Entropy of non-touching loops on the square lattice

Each edge of the infinite square lattice is empty (0) or carries a bond (1). A vertex has Boltzmann weight 1 with no bond, two bonds in line or two bonds at a right angle; and is otherwise forbidden. Bound κ = lim Z^(1/N), where Z sums these weights on a rectangle of N vertices, with the outgoing edges free. The entropy per vertex is ln κ.

Bounds are rounded outwards (lower ones down, upper ones up), and the gaps between them come from the printed numbers.

Let λₙ and μₙ be the growth factors of Z per row on an open strip and on a cylinder, with rows of n vertices. Building Z column by column instead uses a matrix S that is symmetric, because the weights are mirror symmetric. Rayleigh's principle for S, with half of a strip as trial vector, gives κ^(n−m) ≥ λₙ/λₘ for even m < n, and tr Sⁿ gives κⁿ ≤ μₙ for even n (Calkin–Wilf).

Each growth factor is the top eigenvalue of a transfer matrix T, in which a row stands for the n edges that lead to the next. Rows equivalent under spatial symmetry form one class. Entry (i, j) sums the weights of all rows of class j that can follow one of class i. Rows that are forbidden, or that nothing can follow, are left out.

With no vertices a row is one free edge, so λ₀ = 2.
Strip of 1, on 0, 1: T = [2 2; 2 1], so λ₁ = (3 + √17)/2 ≈ 3.5616.
Strip of 2, on 00, 01, 11: T = [2 4 2; 2 3 1; 2 2 1] has the characteristic factor x³ − 6x² − 3x + 2, so λ₂ ≈ 6.4188.
Cylinder of 2, joined both ways round, on 00, 01, 11: T = [2 0 2; 0 3 0; 2 0 1] has the characteristic factor x² − 3x − 2, so μ₂ = (3 + √17)/2 ≈ 3.5616.
Strip of 3, on 000, 001, 010, 011, 101, 111: T = [2 4 2 4 2 2; 2 3 2 3 1 1; 2 4 1 2 2 1; 2 3 1 2 1 1; 2 2 2 2 1 0; 2 2 1 2 0 1] maps (41, 32, 32, 27, 25, 22) to (476, 370, 368, 311, 289, 254), so 368/32 ≤ λ₃ ≤ 476/41. Numerically, λ₃ ≈ 11.555.
Cylinder of 3, on 000, 001, 011, 111: T = [2 0 6 0; 0 5 0 1; 2 0 3 0; 0 3 0 1], so μ₃ = 6.
Strip of 4, on 0000, 0001, 0010, 0011, 0101, 0110, 0111, 1001, 1011, 1111: T = [2 4 4 4 4 2 4 2 4 2; 2 3 4 3 3 2 3 1 2 1; 2 4 3 3 3 1 2 2 3 1; 2 3 3 3 2 1 2 1 2 1; 2 3 3 2 3 1 1 1 2 0; 2 4 2 2 2 1 2 2 2 1; 2 3 2 2 1 1 2 1 1 1; 2 2 4 2 2 2 2 1 0 1; 2 2 3 2 2 1 1 0 2 0; 2 2 2 2 0 1 2 1 0 1] maps (41, 32, 32, 27, 25, 27, 22, 25, 21, 18) to (858, 667, 664, 561, 519, 559, 456, 519, 437, 378), so 559/27 ≤ λ₄ ≤ 378/18. Numerically, λ₄ ≈ 20.802.
Cylinder of 4, on 0000, 0001, 0011, 0101, 0111, 1111: T = [2 0 8 4 0 2; 0 7 0 0 5 0; 2 0 5 2 0 1; 2 0 4 3 0 0; 0 5 0 0 3 0; 2 0 4 0 0 1] has the characteristic factor x⁴ − 11x³ + x² + 31x + 2, so μ₄ ≈ 10.630.
Cylinder of 6, on 000000, 000001, 000011, 000101, 000111, 001001, 001011, 001111, 010101, 010111, 011011, 011111, 111111: T = [2 0 12 12 0 6 0 12 0 12 6 0 2; 0 11 0 0 9 0 18 0 3 0 0 7 0; 2 0 9 8 0 4 0 7 0 6 3 0 1; 2 0 8 9 0 4 0 4 0 6 3 0 0; 0 9 0 0 7 0 10 0 1 0 0 5 0; 2 0 8 8 0 5 0 6 0 4 2 0 1; 0 9 0 0 5 0 11 0 2 0 0 3 0; 2 0 7 4 0 3 0 6 0 2 1 0 1; 0 9 0 0 3 0 12 0 3 0 0 0 0; 2 0 6 6 0 2 0 2 0 4 2 0 0; 2 0 6 6 0 2 0 2 0 4 3 0 0; 0 7 0 0 5 0 6 0 0 0 0 3 0; 2 0 6 0 0 3 0 6 0 0 0 0 1], so μ₆ ≈ 34.110.

Each eigenvalue lies between a Rayleigh quotient and the largest ratio (Tv)ᵢ/vᵢ of a positive vector (Collatz–Wielandt), and what follows uses those enclosures unrounded, or the exact values. The table skips some odd n, takes the best m, and gives the least gap so far in ln κ over the entropy, Δ ≈ 0.588 per vertex.
n | m | κ ≥ | κ ≤ | gap/Δ | time
1 | 0 | 1.7807 | – | – | <0.01 s
2 | 0 | 1.7914 | 1.8873 | 8.9% | <0.01 s
3 | 2 | 1.8001 | – | 8.0% | <0.01 s
4 | 2 | 1.8002 | 1.8057 | 0.52% | <0.01 s
5 | 4 | 1.8003 | – | 0.51% | <0.01 s
6 | 4 | 1.80033 | 1.80086 | 0.050% | <0.01 s
8 | 6 | 1.800331 | 1.800394 | 0.0060% | <0.01 s
10 | 8 | 1.8003313 | 1.8003395 | 0.00077% | 0.01 s
12 | 10 | 1.8003313 | 1.8003325 | 0.00011% | 0.03 s
14 | 12 | 1.80033132 | 1.80033149 | 1.6×10⁻⁵% | 0.1 s
16 | 14 | 1.800331324 | 1.800331349 | 2.4×10⁻⁶% | 0.6 s

Parity matters here: λ₂/λ₁ = 1.8023 exceeds κ.

Altogether 0.587970716 ≤ ln κ ≤ 0.587970731. With activities exp(∓0.0005/2) for state 1, μ₁₆ gives κ ≤ 1.799970670 and κ ≤ 1.800692128. By convexity, with κ ≥ 1.800331324, its share ρ of the edges obeys 0.400693 ≤ ρ ≤ 0.400780.